Weighted Anderson clusters for a spin-(1, ½) Heisenberg strip with two sites and one square per cell

Each cell n ∈ ℤ has spins aₙ and bₙ of lengths 1 and ½ (ħ = 1), and

H = Σₙ [−0.75 (aₙ·bₙ + bₙ·aₙ₊₂) + aₙ·aₙ₊₁].

Bound the ground-state energy per cell, e, by sharing each coupling among its copies in a finite cluster, equally and then optimally.

Gaps and percentage ranges come from the printed, rounded bounds, and the ranges are rounded outwards (lower ends down, upper ends up).

If the translates of K add up to H, then e is at least K's lowest level. All bounds are verified and rounded outwards. On the consecutive sites b₁, a₂, b₂, a₃ (written b₁…a₃), equal shares give

K = −(3/4) (a₂·b₂ + b₁·a₃) + a₂·a₃.

For total spin 0, with b₁ + a₂ of length ½ or 3/2, the matrix is [[−11/6, −5√2/6], [−5√2/6, −5/12]]. The sectors of K begin at −2.5 for total spin 0 (2 multiplets), −2.311 for 1 (4), −1.488 for 2 (3) and 0.25 for 3 (1). So e ≥ −2.5.

On a₁…b₃, equal shares give

K = −(1/4) (a₁·b₁ + a₂·b₂ + a₃·b₃) − (3/4) b₁·a₃ + (1/2) (a₁·a₂ + a₂·a₃).

The sectors of K begin at −1.921 for total spin ½ (13 multiplets), −2.170 for 3/2 (17), −2.012 for 5/2 (12), −1.119 for 7/2 (5) and 0.25 for 9/2 (1). So e ≥ −2.170.

The lowest multiplet has ⟨a₁·b₁⟩ = 0.470, ⟨a₂·b₂⟩ = 0.481 and ⟨a₃·b₃⟩ = 0.451; ⟨a₁·a₂⟩ = −1.51 and ⟨a₂·a₃⟩ = −1.40. To first order, moving part of a positive coupling to a copy with a higher mean, or of a negative coupling to a copy with a lower mean, raises the level. Optimizing and rounding gives

K = −0.05 a₂·b₂ − 0.7 a₃·b₃ − 0.75 b₁·a₃ + 0.4 a₁·a₂ + 0.6 a₂·a₃.

The sectors of K begin at −1.822 for total spin ½, −2.1601 for 3/2, −2.122 for 5/2, −1.163 for 7/2 and 0.25 for 9/2. So e ≥ −2.161. This cluster's −2.160 in the table below uses the shares before rounding.

Matrix-product states of bond dimension χ give e ≤ −1.982 (χ = 2), −2.003 (χ = 4), −2.021 (χ = 8), −2.026 (χ = 16) and −2.028 (χ = 32 to 48). For 9 of the 14 clusters tried, picked by their results, the table has the lower bound with equal shares, that level's total spin, and the bound with optimized shares. A gap is the distance to −2.028 as a fraction of |e| ≈ 2.028.

cluster | spins | states | equal shares | total spin | gap | optimized | gap | time
b₁…a₃ | 4 | 36 | −2.5 | 0 | 23% | −2.5 | 23% | 0.01 s
a₁…a₃ | 5 | 108 | −2.187 | 1 | 7.8% | −2.184 | 7.7% | 0.02 s
a₁…b₃ | 6 | 216 | −2.170 | 3/2 | 7.0% | −2.160 | 6.5% | 0.08 s
a₁…a₄ | 7 | 648 | −2.164 | ½ | 6.7% | −2.136 | 5.3% | 0.1 s
b₁…a₅ | 8 | 1296 | −2.161 | 0 | 6.6% | −2.136 | 5.3% | 0.3 s
b₁…b₅ | 9 | 2592 | −2.140 | ½ | 5.5% | −2.116 | 4.3% | 0.6 s
a₁…a₅ | 9 | 3888 | −2.116 | 1 | 4.3% | −2.085 | 2.8% | 0.9 s
a₁…b₅ | 10 | 7776 | −2.107 | 3/2 | 3.9% | −2.078 | 2.5% | 2 s
b₁…b₆ | 11 | 15552 | −2.104 | 1 | 3.7% | −2.077 | 2.4% | 3 s

So −2.077 ≤ e ≤ −2.028. The lower bound comes from the row b₁…b₆, whose shares are listed below. Optimized, a₁…a₅ already beats the −2.104 of eleven spins with equal shares. The cluster b₁…b₅, which cuts a₁·b₁, b₀·a₂, a₁·a₂ on the left and b₄·a₆, b₅·a₇, a₅·a₆ on the right, leaves an optimized gap of 0.088, which is 1.5 times the 0.057 of a₁…a₅, which cuts b₋₁·a₁, b₀·a₂, a₀·a₁ on the left and a₅·b₅, b₄·a₆, a₅·a₆ on the right. On b₁…b₅ optimizing gains 0.024. With the rest kept equal, reweighting aₙ·bₙ and bₙ·aₙ₊₂ alone recovers 5% of the unrounded gain; aₙ·aₙ₊₁ alone, 81% (separate gains need not add up).

On b₁…b₆, the rounded shares below, listed from left to right, prove e ≥ −2.077. At the optimum, some state of the lowest level gives all copies of a term one mean. The means are uncertified.

term | copies' means at equal shares | new shares | common mean at the optimum | trial state
aₙ·bₙ | 0.47, 0.46, 0.47, 0.47, 0.46 | 0.12, −0.2, −0.39, −0.09, −0.19 | 0.476 | 0.470
bₙ·aₙ₊₂ | 0.48, 0.47, 0.47, 0.48 | −0.1, −0.46, −0.27, 0.08 | 0.480 | 0.470
aₙ·aₙ₊₁ | −1.53, −1.28, −1.30, −1.48 | 0.13, 0.34, 0.35, 0.18 | −1.360 | −1.323

The classical energy is −1.75, so fluctuations deepen it by 15.8 to 18.7%. Linear spin-wave theory gives −2.0085, above [−2.077, −2.028].

With coupling J on aₙ·aₙ₊₁, the cluster a₁…b₃ has these rounded best shares. The upper bounds use χ ≤ 16.

J | equal-share bound | shares of aₙ·bₙ | aₙ·aₙ₊₁ | e ≥ | e ≤
0.25 | −1.094 | 0, 0, −0.75 | 0.09, 0.16 | −1.091 | −1.051
0.5 | −1.448 | 0, −0.05, −0.7 | 0.2, 0.3 | −1.442 | −1.371
1.5 | −2.902 | 0, 0, −0.75 | 0.65, 0.85 | −2.891 | −2.691
2 | −3.640 | 0, −0.05, −0.7 | 0.9, 1.1 | −3.629 | −3.362